Effective mass along ∇z from the ground state's density, in a base-centred orthorhombic lattice with space group C222

In the infinite continuum, H = −∇² + (∇²√ρ)/√ρ has ground state √ρ, where

ρ = 1 − 0.4 C₁ + 0.3 C₂ + 0.3 C₃
C₁ = cos z
C₂ = cos x cos y
C₃ = sin x sin y sin z

The coordinates are the phases of the reciprocal basis vectors, in which ∇² = ∂x² + 1.5∂y² + 2∂z². For small k along ∇z the lowest band is φ|k|². Bound φ = m/m*, which is also a mean-field condensate's superfluid fraction at this density.

Bounds are rounded outwards (lower ones down, upper ones up). Percentages come from the printed numbers.

For periodic u, the state √ρ exp(iκ(z + u)) has energy κ²J, where J = ⟨ρ|∇(z + u)|²⟩ is a mean over the cell. The best u is exact to order κ², so φ = min J/2. Subdividing the cell proves 0.29 ≤ ρ ≤ 1.71, so φ ≥ 0.29. By Cauchy–Schwarz, any conserved current also gives a lower bound. A uniform one gives φ ≥ 1/⟨1/ρ⟩ ≥ 0.86, and straight streamlines (Leggett) the mean of each line's harmonic mean, φ ≥ 0.90. At fixed z, ρ averages to 1 − 0.4 cos z, so the best u(z) gives the harmonic mean of that, φ ≤ 0.917.

Any u has a residual r = ∇·ρ∇(z + u), and correcting it would lower J by exactly ⟨r (−∇·ρ∇)⁻¹ r⟩. Replacing ρ there by its extremes puts the minimum between J − R/0.29 and J − R/1.71, where R = ⟨r (−∇²)⁻¹ r⟩. These ten waves are needed, with −∇²f = tf:

wave | t | mean square
f₁ = sin z | 2 | 1/2
f₂ = sin x sin y cos z | 4.5 | 1/8
f₃ = sin x sin y | 2.5 | 1/4
f₄ = cos x cos y sin z | 4.5 | 1/8
f₅ = sin 2z | 8 | 1/2
f₆ = sin x sin y cos 2z | 10.5 | 1/8
f₇ = sin 2x sin 2y cos z | 12 | 1/8
f₈ = cos 2x sin 2z | 12 | 1/4
f₉ = cos 2y sin 2z | 14 | 1/4
f₁₀ = cos 2x cos 2y sin 2z | 18 | 1/8

∇z·∇C₁ = −2 f₁, ∇z·∇C₂ = 0 and ∇z·∇C₃ = 2 f₂. So u = 0 has r = 0.8 f₁ + 0.6 f₂ and R = 0.8²×(1/2)/2 + 0.6²×(1/8)/4.5 ≈ 0.1700, giving 0.706 ≤ φ ≤ 0.951, which gains nothing from below. Next vary u in f₁ and f₂.

−∇·(C₁∇f₁) = 2 f₅
−∇·(C₂∇f₁) = 2 f₄
−∇·(C₃∇f₁) = −2 f₆
−∇·(C₁∇f₂) = (5/4) f₃ + (13/4) f₆
−∇·(C₂∇f₂) = (7/4) f₇
−∇·(C₃∇f₂) = (1/2) f₅ − (3/4) f₈ − (7/8) f₉ + (9/8) f₁₀

With coefficients c₁ and c₂, J = 2 − 0.8 c₁ − 0.15 c₂ + c₁² + 0.5625 c₂². Near its minimum, u = 0.4 f₁ + 0.13 f₂ has J ≈ 1.8300 and
r = 0.015 f₂ + 0.065 f₃ − 0.24 f₄ + 0.3005 f₅ + 0.409 f₆ − 0.06825 f₇ + 0.02925 f₈ + 0.034125 f₉ − 0.043875 f₁₀.
Then R ≈ 0.00976 (its largest parts being 58% from f₅, 20% from f₆ and 16% from f₄), so 0.898 ≤ φ ≤ 0.913. The best u has the symmetry of ∇z·∇ρ, and all such waves up to a cutoff give:

symmetrized waves in u | J/2 ≤ | φ ≥ | φ ≤ | width/(1 − φ) | time
4 with t ≤ 4.5 | 0.914 | 0.900 | 0.912 | 13% | 7 ms
11 with t ≤ 10.5 | 0.90966 | 0.90853 | 0.90947 | 1.0% | 0.9 ms
26 with t ≤ 18.5 | 0.90945 | 0.90892 | 0.90936 | 0.48% | 1 ms
58 with t ≤ 32.5 | 0.909280 | 0.909236 | 0.909273 | 0.041% | 10 ms
129 with t ≤ 56.5 | 0.90926421 | 0.90926322 | 0.90926404 | 0.00090% | 15 ms

So 1.09979055 ≤ m*/m ≤ 1.09979155. Second order in ρ − 1 gives 1 − 0.1700/2, which is provably too high, by about 6.3% of 1 − φ. Along ∇x, φ lies in [0.9877, 0.9878], so that direction is lighter. Along ∇y, φ lies in [0.9815, 0.9816], so that direction is lighter.

Changing the modulation gives:

ρ | second order | certified φ
1 − 0.2 C₁ + 0.15 C₂ + 0.15 C₃ | 0.9788 | [0.9784, 0.9785]
1 + 0.3 C₂ + 0.3 C₃ | 0.9950 | [0.9949, 0.9950]
1 − 0.4 C₁ + 0.3 C₃ | 0.9150 | [0.9104, 0.9105]
1 − 0.4 C₁ + 0.3 C₂ | 0.9200 | [0.9153, 0.9154]